A moment hierarchy for spins 3/2 on a sawtooth ring of 8 triangles

All 16 sites have spin s = 3/2. H = Σ J Sᵢ·Sⱼ over 24 bonds:
J = 1 on the path 1–2–…–16, 1–3, 1–15, 1–16, 3–5, 5–7, 7–9, 9–11, 11–13, 13–15
It has 4.3×10⁹ states and 16 site symmetries. Enclose its ground-state energy E₀.

Bounds are rounded outwards (lower ones down, upper ones up). Gaps and percentages come from the printed bounds.

Luttinger–Tisza. As a matrix, J + diag(μ) ⪰ 0 for μ = 2 on {1,3,5,7,9,11,13,15} and 1 on {2,4,6,8,10,12,14,16}. Then H + ½Σ μSᵢ² is a sum of squares, and E₀ ≥ −½Σ μ s(s+1) = −½(8×2×3.75 + 8×1×3.75) ≥ −45.000. With s² instead, unentangled states have ⟨H⟩ ≥ −27.000.

Or split H into solvable pieces and their symmetry images, and add up the minima. S(A) sums the spins on the sites A:
  0.5 S(1,2,3)² ≥ 0.5×(1/2)×(3/2) = 0.375 [8 images]
Subtract the squares' s(s+1) terms, 12×3.75 = 45. So E₀ ≥ 8×0.375 − 45 = −42. Luttinger–Tisza's optimum would make 0.5 S(1,2,3)² ≈ 0.00, below its minimum.

Matrix-product states of spin 0 keeping 10, 30, 100 and 300 multiplets (16 s) certify E₀ ≤ −35.748, −36.195, −36.330 and −36.353. From below, minimize ⟨H⟩ over moments that obey ⟨O†O⟩ ≥ 0 for O in a growing span of operators, and two commutator conditions that any ground state meets. Quadratics are Sᵢ·Sⱼ, Sᵢ×Sⱼ and the symmetric traceless tensors SᵢᵃSⱼᵇ (also with i = j). Gaps are relative to the best trial energy, −36.353:
  the identity and the 16 spins, which is Luttinger–Tisza with the best μ (12 moments, <0.1 s): E₀ ≥ −45.000, gap 24%
  + quadratics on the 24 bonds (106 moments, 0.1 s): E₀ ≥ −39.122, gap 7.6%
  + quadratics on 56 pairs within distance 2 (310 moments, 0.3 s): E₀ ≥ −38.819, gap 6.8%
  + quadratics on all 120 pairs (518 moments, 1 s): E₀ ≥ −38.697, gap 6.4%
  + ⟨[H, Sᵢ·Sⱼ×Sₖ]⟩ = 0 (518 moments, 0.9 s): E₀ ≥ −38.648, gap 6.3%
  + ⟨[O†, [H, O]]⟩ ≥ 0 (518 moments, 3 s): E₀ ≥ −38.163, gap 5.0%
  + Sᵢ(Sⱼ·Sₖ) and Sᵢ·Sⱼ×Sₖ on connected sites (1435 moments, 7 s): E₀ ≥ −37.419, gap 2.9%
So −2.3387 ≤ E₀/16 ≤ −2.2720. Entanglement gains at least −27 + 36.353 = 9.353, and the enclosure's width, 1.066, is 11% of that.

The quadratics gain 6.303 in reaching −38.697. That bound falls to −39.328 (10% of the gain lost) without Sᵢ·Sⱼ, falls to −44.090 (86% of the gain lost) without Sᵢ×Sⱼ and falls to −38.752 (under 1% of the gain lost) without the tensors.

Uncertified mean ⟨Sᵢ·Sⱼ⟩ in the last relaxation (trial state in brackets), for 100 of the 120 pairs:
  distance 1: −1.94 (−1.83) on 16 pairs like 1–2, −0.79 (−0.89) on 8 pairs like 1–3
  distance 2: 0.62 (0.40) on 16 pairs like 1–4, −0.02 (0.21) on 8 pairs like 1–5, 0.57 (0.70) on 8 pairs like 2–4
  distance 3: 0.22 (0.15) on 16 pairs like 1–6, −0.19 (−0.28) on 8 pairs like 1–7
  distance 4: 0.29 (0.43) on 16 pairs like 1–8
  distance 5: −0.55 (−0.94) on 4 pairs like 2–10
The pieces' gap of 16% arises as the trial state's unrounded correlations give 0.5 S(1,2,3)² ≈ 1.08 against 0.375.

With ⟨H⟩ at most the trial energy, quadratics and commutators certify that in any ground state ⟨Sᵢ·Sⱼ⟩, averaged over the 8 pairs like 1–3, is in [−1.92, 0.4], which leaves its sign open. Likewise S(S+1) ≤ 52.2, so the total spin is at most 6.